Dicke model of 2 qubits

N = 2 qubits with Pauli matrices X, Y, Z couple to an untruncated mode through q = a + a† and y = ΣXᵢ/√N. In units of a's quantum,
H = a†a + 0.5ΣZᵢ + qy.
Enclose the ground energy E over all spin sectors, and ⟨q²⟩.

Bounds are rounded outwards (lower ones down, upper ones up), and product states' energies are rounded up. Gaps come from the printed numbers.

With |A|² = A†A, a†a = |a − a†|²/4 + q²/4 − 1/2, so the commuting coordinates x = (q, y) have the potential xᵀKx/4, with K = [1, 2; 2, 0]. The qubits' splitting is Δ = 1. If their total spin were an oscillator (Holstein–Primakoff), the squared frequencies would be the eigenvalues of diag(1, 1)(K + diag(0, 1)), so z² − 2z − 3 = 0 and z ≈ −1.00, 3.00. A negative root means that ⟨X⟩ = 0 is unstable at large N, so there is no estimate. A product state with ⟨X⟩ = 0.968, and each mode in its best Gaussian state, gives E ≤ −2.1249. Ritz's method on 243 permutation-symmetric states about ⟨X⟩ = 0 gives E ≤ −2.1542, a gain of C ≈ 0.0293.

From below, subtract |A|²/4 for one operator A on each mode and each qubit, as if the ground state were a Gaussian in x.
For a: A = (a − a†) + 0.88q + 1.7y. Its commutator leaves (0.88 − 1)/2 = −0.06.
For a qubit: A = −icY + 2.01(X − y/√2) + (0.47q + 1.06y)/√2. Its own X has the weight 2.01 + (1.06 − 2.01)/2 = 1.535, so c = 1/1.535 ≈ 0.65147 makes the commutator supply 0.5Z. In the sum over the group, Σ(X − y/√N)² = N − y² and its cross terms cancel, so the group costs 2(c² + 2.01²)/4 ≤ 2.2323.
Let W's rows be the linear forms in x that end each A. What is left of K is
K + diag(0, 2.01²) − WᵀW = [0.0047, 0.0058; 0.0058, 0.0265].
That is positive semidefinite, with the nonzero pivots 0.0047, 0.019, so E ≥ −0.06 − 2.2323 = −2.2923.

With more digits, and with parts of W left out:
restriction | lower bound | gap/C | time
no x in the mode's A (adiabatic) | −2.626 | 16 | 9 ms
W diagonal | −2.879 | 25 | 9 ms
no q in the qubits' A | −2.415 | 8.9 | 9 ms
no y in the mode's A | −2.593 | 15 | 9 ms
no restriction | −2.2809 | 4.3 | 8 ms

Re-optimized squares give H + 0.05q² ≥ −1.9453 and H − 0.05q² ≥ −2.7856. Subtracting E ≤ −2.1542 and dividing shows 4.178 ≤ ⟨q²⟩ ≤ 12.628 in the ground state, where a's vacuum has 1.

With one thing changed, and C taken afresh in each row:
change | product state's ⟨X⟩ | its energy | oscillator estimate | E | gap/C
mode–qubit couplings × 0.25 | 0 | −1.00000 | −1.03407 | [−1.03311, −1.03278] | 0.010
× 0.5 | 0 | −1.000 | −1.293 | [−1.165, −1.153] | 0.078
× 0.75 | 0.896 | −1.347 | unstable | [−1.546, −1.465] | 0.69
× 1.5 | 0.994 | −4.5555 | unstable | [−4.6519, −4.5588] | 28
× 2 | 0.998 | −8.0312 | unstable | [−8.0954, −8.0322] | 63
each N × 4 | 0.968 | −8.499 | unstable | [−8.623, −8.513] | 7.9
each N × 20 | 0.968 | −42.499 | unstable | [−42.613, −42.512] | 7.8